A quantum dot of 14 unit cubes in two layers

Layer 1:
A B · ·
C D · ·
E F G H
I J K L

Layer 2:
· · · ·
· · · ·
M N · ·
· · · ·

Layers are stacked along z, with x to the right and y up the page. Bound the lowest eigenvalue λ of the continuum −∇² in the union of A to N, with ψ = 0 on its surface. How much does λ rise when one cube is removed?

Bounds, including those on each rise, are rounded outwards (lower ones down, upper ones up). Gaps and rises come from the printed bounds.

Enlarging the dot lowers λ, so the enclosing 4×4×2 box gives λ ≥ π²(1/16 + 1/16 + 1/4) ≥ 3.701. The ball of the same volume 14, with a radius just under 1.4952, lies lower too (Faber–Krahn), so λ ≥ π²/1.4952² ≥ 4.414. Along a wall-to-wall chord of length ℓ, the kinetic energy is at least π²/ℓ² per unit probability. Summed over the axis-parallel chords through a point, 1/ℓ² is 1/16 + 1/16 + 1/4 = 3/8 in E and F; 1/16 + 1/16 + 1 = 9/8 in I and J; 1/16 + 1/4 + 1 = 21/16 in A, B, C, D, G, H, K and L; 1/4 + 1/4 + 1 = 3/2 in M and N. So λ ≥ 3π²/8 ≥ 3.701.

A plane section, which costs at least its own lowest level (certified separately), can replace two of the chords. Each cube then pays for its section and for the chord normal to it.

normal | sections and their lower bounds | a cheapest cube | λ ≥
x | ACEIM, BDFJN 8.03; GK, HL 12.33 | E: 8.03 + π²/16 | 8.64
y | EFGHMN 4.69; IJKL 10.48; AB, CD 12.33 | E: 4.69 + π²/16 | 5.30
z | ABCDEFGHIJKL 2.40; MN 12.33 | E: 2.40 + π²/4 | 4.86

The inscribed 2×4×1 box ABCDEFIJ gives λ ≤ 21π²/16 ≤ 12.96. A better trial state mixes the normalized ground states of three boxes, each extended by zero: u₁ on ABCDEFIJ (2×4×1, level 12.96), u₂ on EFGHIJKL (4×2×1, level 12.96) and u₃ on EFMN (2×1×2, level 14.81). Where they overlap, (∫uᵢuⱼ, ∫∇uᵢ·∇uⱼ) is (0.360, 4.00) for u₁u₂; (0.347, 1.94) for u₁u₃; (0.216, 1.21) for u₂u₃. These are rounded to the safe side, and ψ = 5u₁ + 3u₂ + 4u₃ has ∫ψ² ≥ 79.864 and ∫|∇ψ|² ≤ 904.24, so λ ≤ 11.33.

Hersch's method gives each shared face its own number p, and adds p∫ψ² over that face to the energy on one side and −p∫ψ² on the other, which changes nothing in total. Each cube then separates into intervals with these Robin coefficients at their ends (∞ at walls), and λ is at least the lowest cube's level. The table gives each interval's two coefficients and its ground state, with rounded constants and coordinates measured within the cube, and adds up the exact levels, each rounded down.

cube | x ends: ground state | y | z | level ≥
A | (∞, 0.1): sin(1.63x) | (−1.9, ∞): sinh(1.80(1−y)) | (∞, ∞): sin(πz) | 2.66 − 3.24 + 9.86 = 9.28
B | (−0.1, ∞): sin(1.50(1−x)) | (−1.8, ∞): sinh(1.68(1−y)) | (∞, ∞): sin(πz) | 2.26 − 2.82 + 9.86 = 9.30
C | (∞, −0.3): sin(1.35x) | (−1.5, 1.9): sinh(1.48(1−y) + 1.0) | (∞, ∞): sin(πz) | 1.82 − 2.20 + 9.86 = 9.48
D | (0.3, ∞): sin(1.74(1−x)) | (−1.9, 1.8): cosh(1.90(1−y) + 1.8) | (∞, ∞): sin(πz) | 3.03 − 3.62 + 9.86 = 9.27
E | (∞, −0.2): sin(1.43x) | (1.6, 1.5): cos(1.56y − 0.80) | (∞, 1.6): sin(2.20z) | 2.05 + 2.44 + 4.83 = 9.32
F | (0.2, 2.1): sin(1.21(1−x) + 0.52) | (1.5, 1.9): cos(1.61y − 0.75) | (∞, 2): sin(2.29z) | 1.46 + 2.60 + 5.23 = 9.29
G | (−2.1, 1.7): cosh(2.11(1−x) + 1.1) | (0.9, ∞): sin(1.99(1−y)) | (∞, ∞): sin(πz) | −4.44 + 3.97 + 9.86 = 9.39
H | (−1.7, ∞): sinh(1.55(1−x)) | (−0.2, ∞): sin(1.43(1−y)) | (∞, ∞): sin(πz) | −2.42 + 2.05 + 9.86 = 9.49
I | (∞, −0.3): sin(1.35x) | (∞, −1.6): sinh(1.43y) | (∞, ∞): sin(πz) | 1.82 − 2.04 + 9.86 = 9.64
J | (0.3, 1): cos(1.04x − 0.28) | (∞, −1.5): sinh(1.29y) | (∞, ∞): sin(πz) | 1.08 − 1.66 + 9.86 = 9.28
K | (−1, 1.9): sinh(0.882(1−x) + 0.50) | (∞, −0.9): sin(0.542y) | (∞, ∞): sin(πz) | −0.78 + 0.29 + 9.86 = 9.37
L | (−1.9, ∞): sinh(1.80(1−x)) | (∞, 0.2): sin(1.69y) | (∞, ∞): sin(πz) | −3.24 + 2.85 + 9.86 = 9.47
M | (∞, −0.4): sin(1.26x) | (∞, ∞): sin(πy) | (−1.6, ∞): sinh(1.43(1−z)) | 1.59 + 9.86 − 2.04 = 9.41
N | (0.4, ∞): sin(1.79(1−x)) | (∞, ∞): sin(πy) | (−2, ∞): sinh(1.92(1−z)) | 3.20 + 9.86 − 3.67 = 9.39

Hence λ ≥ 9.27, set by D, which beats the planes' 8.64. Subdividing tightens this. Each row below uses the optimal p on its grid for the lower bound, and Rayleigh–Ritz with piecewise triquadratic functions for the upper one. Graded parts grow as 1:3:5 from both ends.

parts per side | numbers p | functions | lower | upper | gap/upper | time
1 | 19 | 39 | 9.35 | 10.38 | 9.9% | 10 ms
2 equal | 244 | 567 | 9.51 | 10.23 | 7.0% | 0.2 s
4 equal | 2320 | 5775 | 9.78 | 10.14 | 3.6% | 0.6 s
4 graded | 2320 | 5775 | 9.88 | 10.12 | 2.4% | 0.6 s
6 graded | 8244 | 20999 | 9.98 | 10.10 | 1.2% | 5.0 s

Removing a cube can only raise λ. The same method encloses the new level, here for seven of the cubes, favouring the well-occupied ones, beside the (uncertified) probability that each held before. Rises are measured from [9.98, 10.10].

removed | probability | lower | upper | rise
D | 5.2% | 10.91 | 11.15 | 8.0% to 12%
E | 25% | 12.58 | 12.79 | 24% to 29%
F | 39% | 14.47 | 14.55 | 43% to 46%
I | 3.6% | 10.70 | 10.98 | 5.9% to 11%
J | 7.0% | 11.11 | 11.36 | 10% to 14%
K | 1.3% | 10.09 | 10.34 | at most 3.7%
N | 6.7% | 11.72 | 11.87 | 16% to 19%